Exactly solvable pieces for the spin-5/2 Heisenberg model on the simple cubic lattice

Spins 5/2 sit on the infinite simple cubic lattice. Its 3D cell has one site (A), and A(1,0,0) is A shifted by (1,0,0) cells. Each cell's three bonds are equivalent, with J = 1: A–A(1,0,0), A–A(0,1,0), A–A(0,0,1).
H = Σ J Sᵢ·Sⱼ counts each bond once, with ħ = 1. Bound the ground-state energy per site, e.

Decimal bounds are rounded outwards (lower ones down, upper ones up). Gaps and percentages come from the printed numbers.

Let c be the mean of ⟨S·S⟩ over the bonds. There are 3 bonds per site, so e = 3c. An operator inequality on a small piece, averaged over its symmetry copies, constrains c in any state. Minimizing e under such constraints gives a lower bound. A piece's sites are numbered as listed, and a sum of spins shares its letter with its quantum number.

Single bonds allow −35/4 ≤ c ≤ 25/4, so e ≥ −105/4, with the optimum c = −35/4.

Stars.
(a) On the six-arm star {A, A(1,0,0), A(−1,0,0), A(0,1,0), A(0,−1,0), A(0,0,1), A(0,0,−1)}, K = S₂+…+S₇ and T = S₁+K give S₁·K = (1/2)T(T+1) − (1/2)K(K+1) − 35/8, with minimum −40 at (K, T) = (15, 25/2) (next −75/2 at (14, 23/2), then −35 at (13, 21/2)). Its six bonds give 6c ≥ −40, which the last optimum's −105/2 violates.
By (a), e = (1/2)(6c) ≥ −20, now at c = −20/3.

Complete multipartite pieces.
(b) On the square {A, A(1,1,0), A(1,0,0), A(0,1,0)} (opposite corners first), K = S₁+S₂, L = S₃+S₄ and T = K+L give K·L = (1/2)T(T+1) − (1/2)L(L+1) − (1/2)K(K+1), with minimum −30 at (K, L, T) = (5, 5, 0) (next −29 at (5, 5, 1)). Its four bonds give 4c ≥ −30, which the last optimum's −80/3 satisfies.
They gain nothing, as c = −20/3 still satisfies the one inequality kept for these pieces.

Trial states give upper bounds.
Put A up, reversing with each step along the first, second or third axis. Then 3 of 3 bonds are antiparallel, so c = −25/4 and e ≤ −75/4 = −18.75.
On each antiparallel bond, with i up and j down, now apply exp(−2iθ SˣᵢSʸⱼ), and write s = sin θ, u = cos θ. These gates commute, and a partner of spin S shortens a site's mean spin by u^(2S). Summing 2S over a site's partners gives m = 30. With g = uᵐ⁻¹, a gated bond's ⟨S·S⟩ is multiplied by gᵢgⱼ + s(gᵢ + gⱼ):
  c = −(25/4)u⁵⁸ − (25/2)su²⁹
At s = 0.03, c ≈ −6.45905 and e ≤ −19.3771.

Each row keeps the pieces above it, except in the last column. Gaps run from the exact fractions above to the −19.3771 of the gated state, relative to its magnitude.
pieces added | inequalities kept for these pieces (the strongest for each left side) | e ≥ | gap | e ≥ from these and single bonds
single bonds | 2 | −26.2500 | 35% | −26.2500
stars | 1 | −20.0000 | 3.2% | −20.0000
complete multipartite pieces | 1 | −20.0000 | 3.2% | −22.5000
The last column also rests on:
  for complete multipartite pieces, e = (3/4)(4c) ≥ −45/2

So −20.0000 ≤ e ≤ −19.3771.